Exactly solvable pieces for the spin-1/2 Heisenberg model on the Shastry–Sutherland lattice, J = (1, −1/4)

Spins 1/2 sit on the infinite Shastry–Sutherland lattice (a square lattice with orthogonal diagonal dimers, equivalent to the tiling 3².4.3.4). Its 2D cell has four sites (A1 to A4), and A2(−1,0) is A2 shifted by (−1,0) cells. Each cell's ten bonds form two symmetry classes:
class 1, J₁ = 1: A1–A2, A1–A2(−1,0), A1–A3, A1–A3(0,1), A2–A4, A2–A4(0,1), A3–A4, A3–A4(−1,0) (making a connected net)
class 2, J₂ = −1/4: A1–A4(−1,1), A2–A3 (making dimers)
H = Σ J Sᵢ·Sⱼ counts each bond once, with ħ = 1. Bound the ground-state energy per site, e.

Decimal bounds are rounded outwards (lower ones down, upper ones up). Gaps and percentages come from the printed numbers.

Let cₖ be the mean of ⟨S·S⟩ over class k. The classes have 2 and 1/2 bonds per site, so e = 2c₁ − (1/8)c₂. An operator inequality on a small piece, averaged over its symmetry copies, constrains c₁ and c₂ in any state. Minimizing e under such constraints gives a lower bound. A piece's sites are numbered as listed, and a sum of spins shares its letter with its quantum number.

Single bonds allow −3/4 ≤ c₁, c₂ ≤ 1/4, so e ≥ −49/32, with the optimum c = (−3/4, 1/4).

Stars.
(a) On the four-arm star {A1, A2, A3, A2(−1,0), A3(0,1)}, K = S₂+S₃+S₄+S₅ and T = S₁+K give S₁·K = (1/2)T(T+1) − (1/2)K(K+1) − 3/8, with minimum −3/2 at (K, T) = (2, 3/2) (next −1 at (1, 1/2), then 0 at (0, 1/2)). Its four bonds of class 1 give 4c₁ ≥ −3/2, which the last optimum's −3 violates.
By c₂ ≤ 1/4 and (a), e = (1/8)(−c₂) + (1/2)(4c₁) ≥ −1/32 − 3/4 = −25/32, now at c = (−3/8, 1/4).

Simplices.
(b) On the triangle {A1, A2, A3}, T = S₁+S₂+S₃ gives S₁·S₂ + S₁·S₃ + S₂·S₃ = (1/2)T(T+1) − 9/8, with minimum −3/4 at T = 1/2 (next 3/4 at 3/2). Its bonds 1–2, 1–3 (class 1) and 2–3 (class 2) give 2c₁ + c₂ ≥ −3/4, which the last optimum's −1/2 satisfies.
They gain nothing, as c = (−3/8, 1/4) still satisfies the one inequality kept for these pieces.

Complete multipartite pieces.
(c) On the square {A1, A4, A2, A3} (opposite corners first), K = S₁+S₂, L = S₃+S₄ and T = K+L give K·L = (1/2)T(T+1) − (1/2)L(L+1) − (1/2)K(K+1), with minimum −2 at (K, L, T) = (1, 1, 0) (next −1 at (1, 1, 1)). Its four bonds of class 1 give 4c₁ ≥ −2, which the last optimum's −3/2 satisfies.
They gain nothing, as c = (−3/8, 1/4) still satisfies the one inequality kept for these pieces.

Pieces with weighted inner bonds gain nothing, as c = (−3/8, 1/4) still satisfies all 29 inequalities kept for these pieces, which aren't listed here.

Trial states give upper bounds.
Put A2 and A3 down and A1 and A4 up in every cell. Then 8 of 8 and 0 of 2 bonds are antiparallel, so c = (−1/4, 1/4) and e ≤ −17/32 = −0.53125.
On each antiparallel bond, with i up and j down, now apply exp(−2iθ SˣᵢSʸⱼ), and write s = sin θ, u = cos θ. These gates commute, and a partner of spin S shortens a site's mean spin by u^(2S). Summing 2S over a site's partners gives m = 4. With g = uᵐ⁻¹, a gated bond's ⟨S·S⟩ is multiplied by gᵢgⱼ + s(gᵢ + gⱼ), and any other's by u^(2S) for each partner that its ends don't share:
  c₁ = −(1/4)u⁶ − (1/2)su³
  c₂ = (1/4)u⁴
At s = 0.26, c ≈ (−0.3197, 0.2173) and e ≤ −0.6665.
Or isolate the braced square {A2, A3, A1, A4}, repeated in every cell. Rotation-averaged ground states make all other bonds vanish. On {A2, A3, A1, A4}, K = S₁+S₂, L = S₃+S₄ and T = K+L give K·L − (1/4)S₁·S₂ = (1/2)T(T+1) − (1/2)L(L+1) − (5/8)K(K+1) + 3/16, with minimum −33/16 at (K, L, T) = (1, 1, 0). So e ≤ (−33/16)/4 = −33/64 < −0.5156.

Each row keeps the pieces above it, except in the last column. Gaps run from the exact fractions above to the −0.6665 of the gated state, relative to its magnitude.
pieces added | inequalities kept for these pieces (the strongest for each left side) | e ≥ | gap | e ≥ from these and single bonds
single bonds | 4 | −1.5313 | 130% | −1.5313
stars | 5 | −0.7813 | 17% | −0.7813
simplices | 1 | −0.7813 | 17% | −1.0313
complete multipartite pieces | 1 | −0.7813 | 17% | −1.0313
pieces with weighted inner bonds | 29 | −0.7813 | 17% | −0.7813
The last column also rests on:
  8c₁ + c₂ ≥ −11/4, from weights 2 (1–2, 1–3, 1–4, 1–5) and 1 (4–5) on the 5-site piece {A1, A2(−1,0), A3(0,1), A2, A3}
  for simplices, e = (9/8)(−c₂) + (2c₁ + c₂) ≥ −9/32 − 3/4 = −33/32
  for complete multipartite pieces, e = (1/8)(−c₂) + (1/2)(4c₁) ≥ −1/32 − 1 = −33/32
  for pieces with weighted inner bonds, e = (3/8)(−c₂) + (1/4)(8c₁ + c₂) ≥ −3/32 − 11/16 = −25/32
Of the inequalities kept in all rows together, 32 aren't printed above, as no bound in the table needs them.

So −0.7813 ≤ e ≤ −0.6665. The gated state leaves slack 0.0327 in c₂ ≤ 1/4 and 0.2212 in (a). Multiplied by 1/8 and 1/2, that is 4% and 96% of the gap of 0.1148. With e ≤ −0.6665, single bonds and the lettered inequalities force −0.375 ≤ c₁ ≤ −0.317; c₂ ≥ −0.075. Separable pairs have c₁ ≥ −1/4, so there are entangled bonds in class 1.